Ising model on the centred rectangular lattice, with J₁, J₄ and h

The infinite centred rectangular lattice consists of the integer points (x, y) with x + y even, with metric R² = x² + 2y². Each site has a spin σ = ±1, and H = Σ J σᵢσⱼ − Σ h σᵢ, counting each pair once, with couplings labelled by symmetry class.

class | R² | example | pairs per site
1 | 3 | (0,0) to (1,1) | 2
4 | 11 | (0,0) to (3,1) | 2

Bound the ground-state energy per site, E₀, for (J₁, J₄, h) = (−10, 6, 1), (−5, 1, 1) and (3, −1, 1).

With spatial averages M = ⟨σ⟩ and C = ⟨σᵢσⱼ⟩, the energy per site is E = 2J₁C₁ + 2J₄C₄ − hM. An inequality that holds in every state of a small cluster can be averaged over all the cluster's symmetry images. That makes it a linear constraint on these moments in any configuration, periodic or not. Below, a, b, c, … are the values on a cluster's sites, in order, and brackets give the classes of their pairs. Each step adds a constraint that the last optimum violates, and minimizes E again. The steps were picked from a wider search, with the final certificate known.

For (−10, 6, 1), E = −M − 20C₁ + 12C₄. Term by term, E ≥ −33 at the moments (M, C₁, C₄) = (1, 1, −1).
On the pair a (0,0), b (3,1) [in class 4], L₁ = ⟨(1−a)(1−b)⟩ = 1 − 2M + C₄ ≥ 0. It was −2 at the last optimum; now linear programming gives E ≥ −32 at (0, 1, −1).
On the parallelogram a (2,0), b (1,1), c (0,0), d (−1,1) [ab, bc, cd in class 1; da in 4], one of a = b, b = c, c = d, d ≠ a must fail. Their failure rates obey 3(1 − C₁)/2 + (1 + C₄)/2 ≥ 1, or L₂ = 2 − 3C₁ + C₄ ≥ 0. It was −2; now E ≥ −56/3 at (0, 1/3, −1).
The certificate is E + 56/3 = (1/2)L₁ + (20/3)L₂ + (29/6)(1 + C₄), in which no term is negative. From above, a search of periodic cells suggests σ = −1 only where x ≡ 0, 1, 2 mod 6 (6-site cell). Per cell 4 of 12 and 12 of 12 pairs are antiparallel, which matches the optimum, so E₀ = −56/3.
Relative to the ordering energy (a uniformly random configuration’s energy minus this one’s), 56/3, the gap went 77%, 71%, 0, and dropping one constraint reopens it to 5.4% (L₁) or 71% (L₂). For general couplings the multipliers are h/2 on L₁, −2J₁/3 on L₂ and (4J₁ + 12J₄ − 3h)/6 on (1 + C₄). Varying J₄ alone, the proof holds for J₄ ≥ 43/12. Below 43/12 the structure is beaten by σ = +1 everywhere, with moments (1, 1, 1).

For (−5, 1, 1), E = −M − 10C₁ + 2C₄. With L₁ and L₂, E ≥ −9 at (1, 1, 1).
The certificate is E + 9 = (1/2)L₁ + (3/2)L₂ + (11/2)(1 − C₁). Take σ = +1 everywhere. Per cell 0 of 2 and 0 of 2 pairs are antiparallel, which matches the optimum, so E₀ = −9.
Relative to the ordering energy, 9, dropping one constraint reopens the gap to 33% (L₂). Dropping just L₁ costs nothing. For general couplings the multipliers are h/2 on L₁, (4J₄ − h)/2 on L₂ and (3h − 4J₁ − 12J₄)/2 on (1 − C₁). Varying J₄ alone, the proof holds for 1/4 ≤ J₄ ≤ 23/12. Above 23/12 the structure is beaten by σ = −1 only where x ≡ 0, 1, 2 mod 6 (6-site cell), with moments (0, 1/3, −1).

For (3, −1, 1), E = −M + 6C₁ − 2C₄. With L₁ and L₂, E ≥ −9 at (1, −1, 1).
On (0,0), (1,1) [in class 1], L₃ = ⟨(1−a)(1−b)⟩ = 1 − 2M + C₁ ≥ 0. It was −2; now E ≥ −8 at (0, −1, 1).
On the parallelogram a (2,0), b (−1,1), c (0,0), d (1,1) [bc, cd, da in 1; ab in 4], one of a = b, b ≠ c, c ≠ d, d ≠ a must fail. Their failure rates obey (1 − C₄)/2 + 3(1 + C₁)/2 ≥ 1, or L₄ = 2 + 3C₁ − C₄ ≥ 0. It was −2; now E ≥ −13/3 at (1/3, −1/3, 1).
The certificate is E + 13/3 = (1/2)L₃ + (11/6)L₄ + (1/6)(1 − C₄). Take σ = −1 only where x ≡ 0 mod 3 (3-site cell). Per cell 4 of 6 and 0 of 6 pairs are antiparallel, which matches the optimum, so E₀ = −13/3.
Relative to the ordering energy, 13/3, the gap went 108%, 85%, 0, and dropping one constraint reopens it to 15% (L₃) or 85% (L₄). The simpler choice of σ = −1 only where x ≡ 0 mod 2 (2-site cell) has moments (0, −1, −1), so the certificate's nonzero term is 1 − C₄ = 2, and it lies (1/6)·2 = 1/3 above the lower bound.

The searches whose results were kept took 0.4 s.